Charge transfer with five strictly correlated electrons on 10 sites of a simple cubic lattice

A finite lattice model has five electrons, at most one per site. The sites are A (0,0,0), B (1,0,0), C (0,1,0), D (1,1,0), E (1,2,0), F (0,0,1), G (1,0,1), H (2,0,1), J (0,1,1), K (2,1,1). The Coulomb pair energy 100/r is rounded to w = 100, 71, 58, 50, 45, 41 at squared distances r² = 1, 2, 3, 4, 5, 6. For 0 ≤ x ≤ 0.8 the mean occupations are ρ = A 0.5, B 1 − x, C 0.3, D 0.5, E 0.1 + x, F 0.2 + x, G 0.7, H 1 − x, J 0.2, K 0.5. A plan is a mixture of configurations (lists of occupied sites) with these means, and V(x) is the least mean repulsion of any plan.

The pair energies are
    B   C   D   E   F   G   H   J   K
A 100 100  71  45 100  71  45  71  41
B      71 100  50  71 100  71  58  58
C         100  71  71  58  41 100  45
D             100  58  71  58  71  71
E                  41  45  41  58  58
F                     100  50 100  45
G                         100  71  71
H                              45 100
J                                  50

Lower bounds. For a potential u on the sites, let c be the least of repulsion minus summed u over the 252 configurations. Averaging over a plan gives V(x) ≥ c + Σ u_i ρ_i(x), a line of slope u_E + u_F − u_B − u_H. Each u below is optimal at the stated x, and a configuration that attains c is in brackets.
1. At x = 0, u = (85, 160, 60, 119, 0, 52, 144, 105, 43, 72) has c = 787 − 613 = 174 (ABDGH) and Σuρ = 540.8 − 213x, so V ≥ 714.8 − 213x.
2. At x = 0.8, u = (46, 69, 35, 90, 7, 83, 93, 0, 43, 4) has c = 702 − 319 = 383 (ADEFG) and Σuρ = 240.5 + 21x, so V ≥ 623.5 + 21x.
3. Lines 1 and 2 cross at x ≈ 0.39, where u = (77, 123, 47, 106, 0, 77, 133, 70, 27, 45) has c = 639 − 378 = 261 (ABEGK) and Σuρ = 435 − 116x, so V ≥ 696 − 116x.
4. Lines 1 and 3 cross at x ≈ 0.19, where u = (80, 151, 60, 119, 0, 71, 159, 96, 38, 63) has c = 787 − 605 = 182 (ABDGH) and Σuρ = 529.1 − 176x, so V ≥ 711.1 − 176x.
5. Lines 2 and 3 cross at x ≈ 0.53, where u = (53, 75, 39, 85, 3, 70, 115, 15, 30, 0) has c = 702 − 326 = 376 (ADEFG) and Σuρ = 271.5 − 17x, so V ≥ 647.5 − 17x.
6. Lines 3 and 4 cross at x ≈ 0.25, where u = (74, 134, 54, 113, 0, 67, 137, 74, 27, 45) has c = 668 − 419 = 249 (ABEGH) and Σuρ = 454.9 − 141x, so V ≥ 703.9 − 141x.
7. Lines 3 and 5 cross at x ≈ 0.49, where u = (67, 113, 47, 106, 0, 67, 123, 60, 27, 45) has c = 639 − 348 = 291 (ABEGK) and Σuρ = 401 − 106x, so V ≥ 692 − 106x.
8. Lines 2 and 5 cross at x ≈ 0.63, where u = (44, 66, 32, 85, 3, 79, 99, 6, 39, 0) has c = 702 − 310 = 392 (ADEFG) and Σuρ = 239.3 + 10x, so V ≥ 631.3 + 10x.
9. Lines 4 and 6 cross at x ≈ 0.21, where u = (76, 136, 56, 115, 0, 67, 139, 76, 27, 47) has c = 754 − 513 = 241 (ABDGK) and Σuρ = 463.9 − 145x, so V ≥ 704.9 − 145x.
10. Lines 3 and 6 cross at x ≈ 0.32, where u = (77, 127, 47, 106, 0, 77, 137, 74, 27, 45) has c = 668 − 415 = 253 (ABEGH) and Σuρ = 445.8 − 124x, so V ≥ 698.8 − 124x.
11. Lines 2 and 8 cross at x ≈ 0.71, where u = (45, 69, 35, 90, 6, 82, 93, 0, 42, 3) has c = 702 − 316 = 386 (ADEFG) and Σuρ = 239 + 19x, so V ≥ 625 + 19x.

Upper bounds. At both ends, and wherever the highest line changes, a plan attains it:
x = 0: 0.3 ABDGH + 0.2 BCGHK + 0.1 ABEGH + 0.1 ABHJK + 0.1 BCFHK + 0.1 BDFHK + 0.1 BDGHJ costs 0.3·787 + 0.2·715 + 0.1·668 + 0.1·639 + 0.1·623 + 0.1·682 + 0.1·745 = 714.8.
Lines 1 and 4, x = 3.7/37 = 0.1: 0.3 BCFHK + 0.2 ABEGH + 0.2 BDGHJ + 0.1 ABDGH + 0.1 ABDGK + 0.1 ADGHK costs 0.3·623 + 0.2·668 + 0.2·745 + 0.1·787 + 0.1·754 + 0.1·699 = 693.5.
Lines 4 and 9, x = 6.2/31 = 0.2: 0.2 ABEGH + 0.2 ADGHJ + 0.2 BCFHK + 0.1 ABDGK + 0.1 BCEGH + 0.1 BDFGK + 0.1 BDFHK costs 0.2·668 + 0.2·674 + 0.2·623 + 0.1·754 + 0.1·648 + 0.1·745 + 0.1·682 = 675.9.
Lines 9 and 6, x = 1/4 = 0.25: 0.2 ADGHJ + 0.2 BCFHK + 0.15 ABEGH + 0.15 BDFGK + 0.1 ABEGK + 0.05 ADEGH + 0.05 BCDFH + 0.05 BCEGH + 0.05 BDFHK costs 0.2·674 + 0.2·623 + 0.15·668 + 0.15·745 + 0.1·639 + 0.05·647 + 0.05·691 + 0.05·648 + 0.05·682 = 668.65.
Lines 6 and 10, x = 5.1/17 = 0.3: 0.2 ADGHJ + 0.2 BCFHK + 0.2 BDFGK + 0.1 ABEGH + 0.1 ABEGK + 0.1 ADEGH + 0.1 BCEFH costs 0.2·674 + 0.2·623 + 0.2·745 + 0.1·668 + 0.1·639 + 0.1·647 + 0.1·578 = 661.6.
Lines 10 and 3, x = 2.8/8 = 0.35: 0.2 ADGHJ + 0.15 ABEGK + 0.15 BCEFH + 0.15 BCFHK + 0.15 BDFGK + 0.1 ADEGH + 0.05 ADFGH + 0.05 BEFGK costs 0.2·674 + 0.15·639 + 0.15·578 + 0.15·623 + 0.15·745 + 0.1·647 + 0.05·724 + 0.05·639 = 655.4.
Lines 3 and 7, x = 4/10 = 0.4: 0.2 ADGHJ + 0.2 BCEFH + 0.1 ABEGK + 0.1 ADEGH + 0.1 ADFGK + 0.1 BCFHK + 0.1 BDFGK + 0.1 BEFGK costs 0.2·674 + 0.2·578 + 0.1·639 + 0.1·647 + 0.1·699 + 0.1·623 + 0.1·745 + 0.1·639 = 649.6.
Lines 7 and 5, x = 44.5/89 = 0.5: 0.3 BCEFH + 0.2 ADFGK + 0.2 BEFGK + 0.1 ADEGH + 0.1 ADGHJ + 0.1 ADGJK costs 0.3·578 + 0.2·699 + 0.2·639 + 0.1·647 + 0.1·674 + 0.1·659 = 639.
Lines 5 and 8, x = 16.2/27 = 0.6: 0.3 BCEFH + 0.2 ADGJK + 0.1 ADEFG + 0.1 ADFGK + 0.1 AEFGK + 0.1 BEFGK + 0.1 DEFGH costs 0.3·578 + 0.2·659 + 0.1·702 + 0.1·699 + 0.1·617 + 0.1·639 + 0.1·664 = 637.3.
Lines 8 and 11, x = 6.3/9 = 0.7: 0.2 ADEFG + 0.2 CEFGK + 0.1 ADEFH + 0.1 ADFGK + 0.1 ADGJK + 0.1 BCEFH + 0.1 BEFGK + 0.1 BEFHJ costs 0.2·702 + 0.2·605 + 0.1·609 + 0.1·699 + 0.1·659 + 0.1·578 + 0.1·639 + 0.1·585 = 638.3.
Lines 11 and 2, x = 1.5/2 = 0.75: 0.25 ADEFG + 0.25 CEFGK + 0.15 BEFHJ + 0.1 ADEFH + 0.1 ADFGK + 0.05 ADGJK + 0.05 BCEFK + 0.05 BEFGK costs 0.25·702 + 0.25·605 + 0.15·585 + 0.1·609 + 0.1·699 + 0.05·659 + 0.05·581 + 0.05·639 = 639.25.
x = 0.8: 0.3 ADEFG + 0.3 CEFGK + 0.1 ADEFH + 0.1 ADFGK + 0.1 BEFHJ + 0.1 BEFJK costs 0.3·702 + 0.3·605 + 0.1·609 + 0.1·699 + 0.1·585 + 0.1·589 = 640.3.
Mixing neighbouring plans attains it in between, so V is exact throughout. Its greatest sag below its end-to-end chord is 29.24, and relative to that the largest gap was 65% with 2 lines, 13% with 3 or 4, 5.5% with 5, 3.1% with 6, 2.9% with 7, 0.93% with 8 or 9 and 0.28% with 10.

At a kink two potentials are optimal, so their difference stops a combination of counts n from fluctuating:
x | slope | in every optimal plan
0.1 | −213 → −176 | 28n(F) + 24n(G) + 9n(CDE) + 4n(AJ) = 37, and also n(FG) = 1
0.2 | −176 → −145 | 4n(E) − 7n(J) − 11n(B) − 12n(K) − 16n(GH) = −39, and also n(BJ) = 1
0.25 | −145 → −141 | n(EFJ) = 1
0.3 | −141 → −124 | 10n(F) + 3n(A) − 7n(BCD) = −4, and also n(AF) = 1
0.35 | −124 → −116 | n(BGH) = 2
0.4 | −116 → −106 | n(CDEJK) = 2
0.5 | −106 → −17 | 48n(HK) + 41n(B) + 24n(D) + 17n(A) + 11n(CG) = 100, and also n(AB) = 1
0.6 | −17 → 10 | 18n(FJ) + 9n(DEK) + 2n(C) − 7n(G) = 29, and also n(FJ) = 1
0.7 | 10 → 19 | 2n(D) − 2n(A) − 9n(GH) = −9, and also n(GH) = 1
0.75 | 19 → 21 | n(AEFJK) = 3
For any bias b between −106 and −17, V(x) − bx is least at x = 0.5.